Free energy of a mixed-spin Heisenberg cluster of seven sites

Quantum spins a of size 1/2 and b, c, d, e, f, g of size 1 have H = ΣJ S·S′ = a·b + a·e + a·f + a·g − 2 (b·c + b·f + c·d + c·f + d·e). With ħ and Boltzmann's constant 1, bound F = −T ln Z at T = 3.

Bounds are rounded outwards (lower ones down, upper ones up), and the gaps between them come from the printed numbers.

There are 2 × 3⁶ = 1458 states. With X = S(S + 1) = 3/4 and 2, the means mₙ of Hⁿ over them are m₁ = 0, m₂ = ΣJ²XX′/3 = (4×(3/4)×2 + 5×4×2²)/3 = 86/3 and, with two triangles, abf and bcf, m₃ = (2/3)ΣΠ(JX) − ΣJ³XX′/6 = (2/3)(−6 − 64) − (−154)/6 = −21. Exact integer traces give the next ones as 3997/2, −378635/108, 4542683/24, −25613903/48.

Adding angular momenta, a·(b + e + f + g) ≥ −5/2, −2 c·(b + f) ≥ −4, −2 b·f ≥ −2 and −2 d·(c + e) ≥ −4, so H ≥ −25/2. Likewise a·(b + e + f + g) ≤ 2, −2 (b·c + b·f + c·f) ≤ 6 and −2 d·(c + e) ≤ 6, so H ≤ 14.

Z/1458 is the mean over the spectrum of φ(x) = exp(−(1/3)x), whose derivatives alternate in sign. A Gauss, Radau or Lobatto rule replaces the spectrum by a few weighted nodes with the same first K moments. It fixes none, one or both of those two ends as nodes, and the others are the roots of an orthogonal polynomial. By Hermite's remainder it overestimates Z if it has a node at −25/2, and otherwise underestimates it.
K = 2: Radau gives (344/2219) φ(−25/2) + 0.8450 φ(172/75) ≈ 9.999 + 0.393, so F ≥ −28.878.
   Radau gives (294/337) φ(−43/21) + (43/337) φ(14) ≈ 1.7264 + 0.0012, so F ≤ −23.494.
K = 3: Lobatto gives 0.10147 φ(−25/2) + 0.8340 φ(192/439) + 0.06455 φ(14) ≈ 6.545 + 0.721 + 0.001, so F ≥ −27.805.
   Gauss, from the roots of 258x² + 189x − 7396, gives 0.4659 φ(−5.733) + 0.5341 φ(5.000) ≈ 3.149 + 0.101, so F ≤ −25.390.
K = 4: Radau, from the roots of 15277x² − 54134x − 288128, gives 0.053975 φ(−25/2) + 0.57977 φ(−2.9186) + 0.3663 φ(6.462) ≈ 3.4814 + 1.5338 + 0.0425, so F ≥ −26.718.
   Radau, from the roots of 1478x² + 5803x − 32704, gives 0.3379 φ(−7.060) + 0.6335 φ(3.134) + 0.02858 φ(14) ≈ 3.555 + 0.223 + 0.0003, so F ≤ −25.842.
K = 5: Lobatto, from the roots of x² − 0.51455x − 20.185, gives 0.04091 φ(−25/2) + 0.4663 φ(−4.243) + 0.4771 φ(4.757) + 0.01573 φ(14) ≈ 2.639 + 1.918 + 0.098 + 0.0001, so F ≥ −26.469.
   Gauss, from the roots of x³ + 1.2398x² − 68.807x − 14.542, gives 0.18812 φ(−8.839) + 0.58323 φ(−0.2107) + 0.22865 φ(7.809) ≈ 3.581 + 0.626 + 0.017, so F ≤ −26.176.
K = 6: Radau, from the roots of x³ − 4.08581x² − 49.9355x + 85.9011, gives 0.027758 φ(−25/2) + 0.294835 φ(−6.20099) + 0.5231 φ(1.594) + 0.1543 φ(8.693) ≈ 1.7904 + 2.3295 + 0.3075 + 0.0085, so F ≥ −26.324.
   Radau, from the roots of x³ + 4.8723x² − 54.545x − 94.918, gives 0.14085 φ(−9.5450) + 0.5223 φ(−1.588) + 0.3285 φ(6.261) + 0.008363 φ(14) ≈ 3.393 + 0.887 + 0.041 + 8×10⁻⁵, so F ≤ −26.244.

Twenty traces took 1 s. Gaps are relative to −T ln 1458 − F, which is 4.43 at the last row's midpoint, and K = 11 is skipped.
K | F ≥ | F ≤ | gap
6 | −26.324 | −26.244 | 1.8%
7 | −26.301 | −26.280 | 0.47%
8 | −26.2912 | −26.2866 | 0.10%
9 | −26.28990 | −26.28901 | 0.020%
10 | −26.28945 | −26.28928 | 0.0038%
12 | −26.2893820 | −26.2893778 | 9.5×10⁻⁵%
For the lower bound at K = 6, the bond-by-bond floor −14 gives −26.351, and the floor −12.43 from a certified diagonalization gives −26.323.

The susceptibility has χT = tr M²e^(−H/T)/Z, with M = ΣSᶻ. The same rules bound that trace, on the spectrum weighted by M², and it is divided by the opposite bound on Z. The mean of M² over all states is ΣX/3 = 17/4, that of M²H is (2/9)ΣJXX′ = −68/9, and higher powers of H give 2501/18, −70139/108, 6986449/648, −92456717/1296. With K = 12:
T | F ≥ | F ≤ | χT ≥ | χT ≤
12 | −88.625 | −88.624 | 4.928 | 4.929
6 | −46.097 | −46.096 | 5.645 | 5.646
3 | −26.290 | −26.289 | 6.893 | 6.894
3/2 | −17.975 | −17.972 | 8.35 | 8.38
3/4 | −14.78 | −14.71 | 9.22 | 10.38